CO₄³⁷⁺ as a twisted bow tie: a lower bound from the local energy of a combination of Slater functions

An electron moves around these fixed nuclei, with positions (x, y, z) in bohr:
  1: charge 6 at (0, 0, 0)
  2: charge 8 at (0.16, 0, 0.348)
  3: charge 8 at (−0.16, 0, 0.348)
  4: charge 8 at (0, 0.16, −0.348)
  5: charge 8 at (0, −0.16, −0.348)
E is the ground-state energy. In atomic units, without the constant repulsion between the nuclei, H = −∇²/2 + V, where V is the sum over the nuclei of −(charge)/(distance from the nucleus). Write Δ for ∇².
A variational calculation with many Gaussians gives E ≈ −107.47 (computed). The task is to prove a lower bound without a basis set.

Terms that are alike share a coefficient, and are written as sums:
  Σ is over all the nuclei
  Σ_A is over nucleus 1
  Σ_B is over nuclei 2, 3, 4 and 5
  Σ_K is over the pairs (2, 3) and (4, 5), 0.32 apart
  Σ_L is over the pairs (1, 2), (1, 3), (1, 4) and (1, 5), 0.38 apart
  Σ_T is over the triples (1, 2, 3) and (1, 4, 5)
Inside a sum, a, b and d are the electron's distances from the first, second and third nucleus. So |∇a| = 1 and Δa = 2/a, and c = ∇a·∇b is the cosine of the angle between the directions to the two nuclei. Also r² = x² + y² + z².

For a positive function P, which may have cusps but no kink across a surface, the local energy of φ = P is
  W = Hφ/φ = V − ΔP/(2P).
For any state ψ, integration by parts gives ⟨ψ|H − W|ψ⟩ = ∫|∇ψ − ψ∇φ/φ|²/2 ≥ 0, so E ≥ inf W (Barta's inequality). If P is a linear combination of fixed functions, W ≥ a given bound is one linear constraint on the coefficients for each point, so the best bound comes from linear programs, and needs no integrals. Only a few constraints are active. Adding a multiple of f to P changes W at the rate ((V − W)f − Δf/2)/P. The sum of these rates, weighted by the active constraints' Lagrange multipliers, is the rate at which the best bound starts to change, so it gives the coefficient's sign. The exception is an f that outgrows P far away, as a negative coefficient would then make P negative. Limits are for ε → 0⁺. Where W diverges, the constraint is that its leading coefficient is not negative, and the rates are those of that coefficient. The rates use the printed coefficients. Multipliers and optimized values are only computed. The multipliers add up to 1, apart from those where W diverges, and negligible ones are left out. “Proved” means that P > 0 and W ≥ the bound were verified for all configurations by interval arithmetic on boxes, with 1/r as a coordinate far away, and with each pole bounded through its coefficient. Proved bounds are rounded down, and the gaps and their percentages come from the bounds and E as printed.

Far away, W tends to −k²/2 if P falls off as exp(−kr), so the bound can only approach E if k ≤ √(−2E) ≈ 14.7. Start with equal orbitals on all the nuclei, P = Σ(exp(−12a)). At a nucleus, W has a pole with coefficient 12/P minus the charge. For one nucleus of each kind:
  nucleus 1: P ≈ 1.040, coefficient 5.538
  nucleus 2: P ≈ 1.032, coefficient 3.628
No pole is negative, and E ≥ −148 is proved, which leaves a gap of 41 to the computed E. W is lowest at (0, 0, 0.22), 0.20 from nuclei 2 and 3, which is constraint (1).

Each new term comes from a scan of simple ones, with exponents and constants sized from the variational calculation. Every candidate in turn is added, with all the coefficients roughly optimized, and is set aside if that fails or makes them very large. One of the rest is picked by how close its bound comes to the computed E, with a penalty for a long formula. The other candidates shown are sampled afterwards, favouring those that gain, but leaving out any that beat it or nearly tie. Pairs of the candidates shown are tried too, though some may be skipped. A pair is kept only if it looks clearly better than those tried that include the term picked and have no tiny coefficient. The search also tries dropping a term that it added earlier. These tries are reported only when they are adopted.

Round 1. About 70 candidates are tried for a term βf, including these:
  f = Σ_L(b² exp(−12a)), Δf = Σ_L((6 − 24b²/a + 144b² − 48bc) exp(−12a)). It outgrows P far away, so β ≥ 0.
  f = Σ_A(a² exp(−12a)), Δf = Σ_A((6 − 72a + 144a²) exp(−12a)). It outgrows P far away, so β ≥ 0.
  f = Σ_B(exp(−20a)), Δf = Σ_B((400 − 40/a) exp(−20a)).
  f = Σ_T(exp(−4a − 4b − 4d)).
  f = Σ_B(exp(−12a)), Δf = Σ_B((144 − 24/a) exp(−12a)).
With all the coefficients optimized again:
  f | rate at (1) | best β | bound
  Σ_L(b² exp(−12a)) | 2.1 | 1.9 | −146
  Σ_A(a² exp(−12a)) | 0.63 | 57 | −138
  Σ_B(exp(−20a)) | −12 | −0.31 | −144
  Σ_T(exp(−4a − 4b − 4d)) | 23 | 15 | −119
  Σ_B(exp(−12a)) | 0.75 | no gain (meaning under about 1% of what is left to gain)
Keep Σ_T(exp(−4a − 4b − 4d)), so that P = Σ(exp(−12a)) + β Σ_T(exp(−4a − 4b − 4d)).
With β = 15, E ≥ −119.1 is proved, which leaves a gap of 12.

Round 2. About 70 candidates are tried for a term γf, including these:
  f = Σ_L((a + b) exp(−6a − 6b)), Δf = Σ_L((2/a + 2/b − 48 − 12a/b − 12b/a + 72a + 72b − 24c + 72ac + 72bc) exp(−6a − 6b)). It outgrows P far away, so γ ≥ 0.
  f = exp(−20√(0.1 + r²)), Δf = (400r²/(0.1 + r²) + 20r²/((0.1 + r²)√(0.1 + r²)) − 60/√(0.1 + r²)) exp(−20√(0.1 + r²)).
  f = exp(−12√(0.1 + r²)), Δf = (144r²/(0.1 + r²) + 12r²/((0.1 + r²)√(0.1 + r²)) − 36/√(0.1 + r²)) exp(−12√(0.1 + r²)).
  f = Σ_L((a + b)² exp(−6a − 6b)), Δf = Σ_L((4(a + b)/a − 12(a + b)²/a + 4(a + b)/b − 12(a + b)²/b + 4(1 + c) − 48(1 + c)(a + b) + 72(1 + c)(a + b)²) exp(−6a − 6b)). It outgrows P far away, so γ ≥ 0.
  f = Σ_L(exp(−12a)/(0.5 + b)), Δf = Σ_L((−24/(a(0.5 + b)) + 144/(0.5 + b) − 2/(b(0.5 + b)²) + 24c/(0.5 + b)² + 2/(0.5 + b)³) exp(−12a)).
With all the coefficients optimized again:
  f | best γ | bound
  Σ_L((a + b) exp(−6a − 6b)) | 2.9 | −113.0
  exp(−20√(0.1 + r²)) | 100 | −116.9
  exp(−12√(0.1 + r²)) | 7.8 | −113.2
  Σ_L((a + b)² exp(−6a − 6b)) | 3.7 | −113.8
  Σ_L(exp(−12a)/(0.5 + b)) | no gain
Keep Σ_L((a + b) exp(−6a − 6b)), so that P = Σ(exp(−12a)) + β Σ_T(exp(−4a − 4b − 4d)) + γ Σ_L((a + b) exp(−6a − 6b)).
With γ = 3 and β = 8, E ≥ −113.2 is proved, which leaves a gap of 5.7.
At the optimum, the active constraints are:
  (1) (0, 0.08, −0.41), 0.10 from nucleus 4: multiplier 0.67
  (2) (0.14, 0, 0.01), 0.14 from nucleus 1: multiplier 0.33

Round 3. About 70 candidates are tried for a term δf, including these:
  f = z² exp(−12√(0.1 + r²))/(0.1 + r²), Δf = (2/(0.1 + r²) − 84z²/((0.1 + r²)√(0.1 + r²)) − 14z²/(0.1 + r²)² + 144r²z²/(0.1 + r²)² + 60r²z²/((0.1 + r²)²√(0.1 + r²)) + 8r²z²/(0.1 + r²)³) exp(−12√(0.1 + r²)).
  f = z² exp(−12√(0.03 + r²))/(0.03 + r²), Δf = (2/(0.03 + r²) − 84z²/((0.03 + r²)√(0.03 + r²)) − 14z²/(0.03 + r²)² + 144r²z²/(0.03 + r²)² + 60r²z²/((0.03 + r²)²√(0.03 + r²)) + 8r²z²/(0.03 + r²)³) exp(−12√(0.03 + r²)).
  f = Σ_K(exp(−12b)/(0.5 + a) + exp(−12a)/(0.5 + b)), Δf = Σ_K((−24/(a(0.5 + b)) + 144/(0.5 + b) − 2/(b(0.5 + b)²) + 24c/(0.5 + b)² + 2/(0.5 + b)³) exp(−12a) + (−24/(b(0.5 + a)) + 144/(0.5 + a) − 2/(a(0.5 + a)²) + 24c/(0.5 + a)² + 2/(0.5 + a)³) exp(−12b)).
  f = Σ_L(exp(−6a − 12b)), Δf = Σ_L((−12/a − 24/b + 180 + 144c) exp(−6a − 12b)).
  f = Σ_K(exp(−12a − 6b) + exp(−6a − 12b)), Δf = Σ_K((−24/a − 12/b + 180 + 144c) exp(−12a − 6b) + (−12/a − 24/b + 180 + 144c) exp(−6a − 12b)).
With all the coefficients optimized again:
  f | rates at (1), (2) | weighted sum | best δ | bound
  z² exp(−12√(0.1 + r²))/(0.1 + r²) | −0.034, −0.16 | −0.076 | −19 | −111.7
  z² exp(−12√(0.03 + r²))/(0.03 + r²) | −0.20, −1.6 | −0.66 | −2.0 | −112.1
  Σ_K(exp(−12b)/(0.5 + a) + exp(−12a)/(0.5 + b)) | 9.4, −2.6 | 5.4 | 0.38 | −112.2
  Σ_L(exp(−6a − 12b)) | −1.1, −0.67 | −0.96 | −0.18 | −112.8
  Σ_K(exp(−12a − 6b) + exp(−6a − 12b)) | 6.0, −0.36 | 3.9 | 0.26 | −112.4
Keep z² exp(−12√(0.1 + r²))/(0.1 + r²), so that P = Σ(exp(−12a)) + β Σ_T(exp(−4a − 4b − 4d)) + γ Σ_L((a + b) exp(−6a − 6b)) + δz² exp(−12√(0.1 + r²))/(0.1 + r²).
With δ = −20, γ = 2 and β = 9, E ≥ −111.8 is proved, which leaves a gap of 4.3.

So far, P = Σ(exp(−12a)) + 9 Σ_T(exp(−4a − 4b − 4d)) + 2 Σ_L((a + b) exp(−6a − 6b)) − 20z² exp(−12√(0.1 + r²))/(0.1 + r²)
gives E ≥ −111.8. The gap is 4.0% of the binding energy, −E.

The search went further, and tried other values of k. Those steps are left out, as each gained little or was not proved, but they did lead to a better bound. The best one proved is E ≥ −110.4, which leaves a gap of 2.9, and comes from
  P = Σ(exp(−12a)) + 6.6 Σ_T(exp(−4a − 4b − 4d)) + 3.1 Σ_L((a + b) exp(−6a − 6b)) − 22z² exp(−12√(0.1 + r²))/(0.1 + r²) − 0.12 Σ_B(exp(−20a)) − 0.27 Σ_L(b exp(−12a)) + 0.2 Σ_K(exp(−6a − 6b)).